Weighted clusters for the spin-1/2 Heisenberg model on a five-coordinated tetragonal net, J = (1, 1, −1)

Spins 1/2 sit on an infinite five-coordinated tetragonal net. Its 3D cell has eight sites (A1 to A8), and A6(−1,0,0) is A6 shifted by (−1,0,0) cells. Each cell's 20 bonds form three symmetry classes:
class 1, J₁ = 1: A1–A5, A2–A6(−1,0,0), A3–A7(0,−1,0), A4–A8 (making dimers)
class 2, J₂ = 1: A1–A2, A1–A2(0,1,0), A3–A4, A3–A4(1,0,0), A5–A6, A5–A6(0,1,0), A7–A8, A7–A8(1,0,0) (making chains)
class 3, J₃ = −1: A1–A4(0,1,−1), A1–A8(0,0,−1), A2–A3, A2–A7, A3–A6, A4–A5(−1,−1,1), A5–A8(1,0,−1), A6–A7 (making squares)
H = Σ J Sᵢ·Sⱼ counts each bond once, with ħ = 1. Bound the ground-state energy per site, e.

Bounds are rounded outwards (lower ones down, upper ones up). Unless stated otherwise, gaps and percentages come from the printed numbers.

Let c₁, c₂, c₃ be the means of ⟨S·S⟩ over each class. Then e = 0.5 c₁ + c₂ − c₃. Adding angular momenta shows −c₃ ≥ −1/4 on a bond and c₁ + 2c₂ ≥ −5/4 on a three-arm star (A1, A2, A5, A2(0,1,0)). Multiplying by 1 and 0.5 and summing gives e ≥ −0.8750.

Any state bounds e from above. These repeat a unit along the given cell vectors, perhaps with commuting or disjoint gates on top, so that interval arithmetic can evaluate them on the infinite lattice.
optimized unit | repeated by | e ≤
24 unentangled spins | (1,0,0) (0,2,−1) (0,1,1) | −0.3877
24 spins with 60 commuting gates exp(−iθSᶻSᶻ), one a bond, in local axes | (1,0,0) (0,2,−1) (0,1,1) | −0.5205
one 16-site cluster | (1,1,0) (1,−1,0) (0,0,1) | −0.4990
one 16-site cluster joined by four 4-site gates | (1,1,0) (1,−1,0) (0,0,1) | −0.5460

For Anderson's cluster bound, spread one cell's total couplings, 4 for c₁, 8 for c₂ and −8 for c₃, over the matching terms in a cluster, to make an operator W. Averaged over its symmetry copies, ⟨W⟩ = 8e in the ground state, so e ≥ λ/8 for its lowest eigenvalue λ. The weights can be tuned, and other terms added with weights that cancel over equivalent places, since neither changes that average. These are six of 49 clusters tried with tuned weights, each the best trade-off of bound and simplicity in its size range, except IV, picked as a weaker contrast:
I, a pentagon with two of its 14 neighbours: A1, A2, A7, A6, A5, A2(0,1,0), A6(0,1,0)
II, A1 with three of its five neighbours and five further sites: A1, A5, A8(0,0,−1), A4(0,1,−1), A5(−1,0,0), A7(0,0,−1), A3(0,1,−1), A8(1,0,−1), A4(1,1,−1)
III, a pentagon with five of its 14 neighbours and one further site: A1, A2, A3, A6, A5, A7, A3(0,1,0), A2(0,1,0), A6(0,1,0), A2(1,0,0), A6(−1,0,0)
IV, a class-3 square with eight of its twelve neighbours: A1, A8(0,0,−1), A5(−1,0,0), A4(0,1,−1), A2, A2(0,1,0), A6(−1,0,0), A7(0,0,−1), A3(0,1,−1), A6(−1,1,0), A7(−1,0,−1), A3(−1,1,−1)
V, a pentagon with seven of its 14 neighbours and one further site: A1, A2, A3, A6, A5, A7, A3(0,1,0), A2(0,1,0), A6(0,1,0), A1(0,−1,0), A5(0,−1,0), A2(1,0,0), A6(−1,0,0)
VI, a class-3 square with its twelve neighbours: A1, A8(0,0,−1), A5(−1,0,0), A4(0,1,−1), A5, A1(−1,0,0), A4(0,0,−1), A8(0,1,−1), A2, A2(0,1,0), A6(−1,0,0), A7(0,0,−1), A3(0,1,−1), A6(−1,1,0), A7(−1,0,−1), A3(−1,1,−1)

The table has certified lower bounds on e, with the number of free weights in brackets. The gap is from a row's best bound to the best trial state's energy, relative to that energy's magnitude, 0.5460.
cluster | sites | bonds by class | equal weights | tuned weights | added pair terms | added four-site terms | gap | seconds
I | 7 | 1+4+2 | −0.7894 | −0.7536 (1) | −0.7410 (3) | −0.7410 (13) | 36% | 0.1
II | 9 | 2+4+6 | −0.7902 | −0.7209 (4) | −0.6975 (9) | −0.6972 (57) | 28% | 0.3
III | 11 | 4+4+6 | −0.8144 | −0.7079 (5) | −0.6810 (14) | −0.6783 (83) | 24% | 4
IV | 12 | 4+8+4 | −0.7492 | none free | none free | none free | 37% | <0.1
V | 13 | 5+6+6 | −0.7426 | −0.6906 (7) | −0.6332 (23) | not run | 16% | 3
VI | 16 | 8+8+4 | −0.6919 | −0.6880 (1) | −0.6548 (3) | not run | 20% | 22
On V, tuned weights close 26% of the gap from −0.7426 and added pair terms 29%. The 11 sites of III beat the 12 of IV by 0.0709.

Number the sites of V from 1 to 13. Each row's terms share its weight evenly.
for | terms | equal weight | mean in a ground state of that W | tuned weight
c₁ | 1–5 | 0.8 | −0.095 | 2.11
c₁ | 2–13, 4–12 | 1.6 | −0.447 | 1.04
c₁ | 6–7 | 0.8 | −0.633 | 0.35
c₁ | 10–11 | 0.8 | −0.436 | 0.5
c₂ | 1–2, 4–5 | 8/3 | −0.228 | 3.88
c₂ | 1–8, 5–9 | 8/3 | −0.636 | 2.52
c₂ | 2–10, 4–11 | 8/3 | −0.375 | 1.6
c₃ | 2–3, 3–4 | −8/3 | 0.152 | −1.96
c₃ | 2–6, 4–6 | −8/3 | 0.113 | −3.11
c₃ | 7–8, 7–9 | −8/3 | 0.107 | −2.93
Equal weights let c₂ be −0.636 on 1–8 but −0.228 on the equivalent 1–2. Tuning gives these two terms the weights 1.3 and 1.9, and both means become −0.350 in a mixture of the tuned W's lowest states. For total Sᶻ = 1/2, 3/2, 5/2, 7/2, 9/2, W's lowest levels are −5.5263, −5.5263, −5.3619, −5.1564, −4.4225, and no other sector goes below the least of them. With these rounded weights, interval Cholesky factorization proves W ≥ −5.5264, so e ≥ −0.6908. The table's −0.6906 comes from a separate certificate, with the weights tuned to seven decimals.

That optimum still tells apart operators that the lattice makes equivalent. Added terms equalize the sets (a), (b) and (c) in turn, each the best of up to four tried, using nine of the 16 further free weights.
set | added terms | mean just before its turn | weight
(a) | S·S on 2–4 | −0.014 | −0.65
(a) | S·S on 3–6 | 0.238 | 0.7
(a) | S·S on 8–9 | −0.053 | −0.05
(b) | S·S on 1–4, 2–5 | 0.098 | −1.06
(b) | S·S on 1–9, 5–8 | 0.108 | 0.82
(b) | S·S on 1–13, 5–12 | 0.165 | 0.62
(b) | S·S on 2–11, 4–10 | 0.073 | −1.36
(b) | S·S on 10–13, 11–12 | 0.196 | 0.98
(c) | S·S on 2–7, 4–7 | −0.054 | 0.81
(c) | S·S on 3–12, 3–13 | −0.329 | −0.5
(c) | S·S on 6–8, 6–9 | −0.043 | 0.14
(c) | S·S on 6–12, 6–13 | −0.233 | −0.45
The ten earlier weights are now 1.5, 2.45, −0.02, 0.07, 4.01, 1.66, 2.33, −3.77, −3.66, −0.57. With this rounding, W ≥ −5.1962, so e ≥ −0.6496, a gain of 0.0412. With unrounded weights, the three steps bring 46%, 22% and 32% of the gain. The table's −0.6332 comes from a separate certificate, with all 23 free weights tuned to seven decimals.

The best lower bound is the table's entry for V with added pair terms, whose certificate isn't printed. So −0.6332 ≤ e ≤ −0.5460, which is 0.1583 to 0.2455 below the unentangled state's −0.3877. Diagonalizing 16 sites with periods (1,1,0) (1,−1,0) (0,0,1) gives an uncertified −0.6316.
uncertified mean | optimum of cluster V | best trial state | difference × coefficient in e
c₁ | −0.3477 | −0.3492 | −0.0008
c₂ | −0.3514 | −0.3528 | −0.0014
c₃ | 0.1080 | 0.0187 | 0.0893
The last column adds up to 0.0871, which differs from cluster V's gap of 0.0872 owing to rounding.

Retuning cluster V, without added terms, at other values of J₂ gives these bounds, beside its uncertified means:
J₂ | e ≥ | c₁ | c₂ | c₃
0.25 | −0.5083 | −0.58 | −0.15 | 0.18
0.5 | −0.5537 | −0.53 | −0.21 | 0.18
0.75 | −0.6138 | −0.46 | −0.27 | 0.18
1.25 | −0.7868 | −0.27 | −0.41 | 0.14
1.5 | −0.8929 | −0.22 | −0.44 | 0.13
2 | −1.1197 | −0.15 | −0.47 | 0.11
Used as a trial state at another J₂, the original ground state has energy e + (c₂)(J₂ − 1), which can't be below that row's bound. Since e ≤ −0.5460, J₂ = 2 gives c₂ ≥ (−1.1197 + 0.5460)/1 ≥ −0.574 and J₂ = 0.25 gives c₂ ≤ (−0.5083 + 0.5460)/(−0.75) ≤ −0.050.